Nine bosons on Haldane's sphere at 2l = 8 with V₀ repulsion

N = 9 bosons share the 9 orbitals of one Landau level on a sphere, a finite shell with l = 4. That is the value 2l = (4/3) N − 4 of Jain's ν = 3/4 state. With n_m the number of pairs of angular momentum 2l − m (m even), and Haldane's pseudopotentials V_m as coefficients,
H = n₀.
Bound the ground-state energy E.

Bounds are rounded outwards (lower ones down, upper ones up), and the certificate's constant down. Gaps come from the printed numbers.

The 5 numbers n_m ≥ 0 sum to 36. Spread evenly over the pair states they give 13.60, the mean energy of all 24,310 states. The occupations 200050002 of the L_z orbitals give E ≤ 7.35. An unrestricted condensate (40 ms) gives E ≤ 9.05. The best vector in 910 occupation states (20 ms) gives E ≤ 4.90. Gaps to the best upper bound are given as shares of the 8.70 gained below that mean.

Minimizing ⟨H⟩ over mean n_m, under conditions that every state obeys, bounds E from below. The rank-k density multipole has the square G_k = 9 + 2 Σ R_k(m) n_m ≥ 0, where the 6j symbol in R_k(m) = 9(−1)^m{4 4 8−m; 4 4 k} makes it a polynomial in x = (8 − m)(9 − m)/40 − 1: R₁ = x, R₂ = (120 x² + 3 x − 40)/77.
The G_k with k ≤ 1 leave the bound at the trivial 0.
With G₁ and G₂ alone, the minimum 2.33 has n₀ = 7/3, n₂ = 26 and n₈ = 23/3, where R₂ ≈ 0.509, −0.514, 1.000 and G₁ = G₂ = 0. Dually, with rounded multipliers, every V_m ≥ 0.2098 + 0.6852 R₁ + 0.4753 R₂, and Σ R_k n_m ≥ −4.5, so E ≥ 36·0.2098 − 4.5·1.1605 ≥ 2.33.
With G₁, …, G₃ alone, the minimum 3.37 has n₀ ≈ 3.378, n₂ = 249/11, n₄ ≈ 0.441 and n₆ = 105/11, where R₃ ≈ 0.255, −0.155, 0.474, −0.217 and G₁ = G₂ = G₃ = 0. Dually, again with rounded multipliers, every V_m ≥ 0.2509 + 0.5632 R₁ + 0.4786 R₂ + 0.2154 R₃, so E ≥ 36·0.2509 − 4.5·1.2572 ≥ 3.37.
Each row gives the bound, and the multipole that its minimum violates most, both from unrounded n_m.
conditions | E ≥ | gap | worst multipole | time
G_k, k ≤ 1 | 0.00 | 56% | G₂ = −20 | <1 ms
G_k, k ≤ 2 | 2.33 | 30% | G₃ = −13 | <1 ms
G_k, k ≤ 3 | 3.37 | 18% | all ≥ 0 | <1 ms

A rounded certificate for the full linear program subtracts
0.282 G₁ + 0.239 G₂ + 0.108 G₃
from H, leaving the constant −5.6610 and pair energies ≥ 0.2504. So E ≥ 36·0.2504 − 5.6610 ≥ 3.35. The best trial state's excess of 1.55 over that sits, by unrounded values, in G₂ (52%), G₃ (42%) and n₈ (5%), with the other 1% in smaller terms. The unrounded certificate, which isn't printed, proves the stronger 3.37.

In all, 3.37 ≤ E ≤ 4.90, with the lower bound from the unrounded certificate.

The mean n_m at each optimum, and the structure factor from all the unrounded n_m (uncertified):
m | x | spread evenly | linear program | best trial
0 | 0.80 | 13.60 | 3.38 | 4.89
2 | 0.05 | 10.40 | 22.64 | 18.03
4 | −0.50 | 7.20 | 0.44 | 5.77
6 | −0.85 | 4.00 | 9.55 | 5.86
8 | −1.00 | 0.80 | 0 | 1.44
G_k/9 for k = 1, …, 8, linear program: 0, 0, 0, 2.55, 4.03, 1.01, 1.85, 2.12.
Best trial: 0.00, 0.37, 0.66, 2.38, 2.59, 1.96, 1.73, 2.13.

With the same H and other fluxes:
2l | E ≥ | E ≤
6 | 6.31 | 7.61
7 | 4.56 | 6.36
8 | 3.37 | 4.90
9 | 2.40 | 4.21
The cusp E(7) + E(9) − 2E(8) lies between −2.84 and 3.83, which leaves its sign open.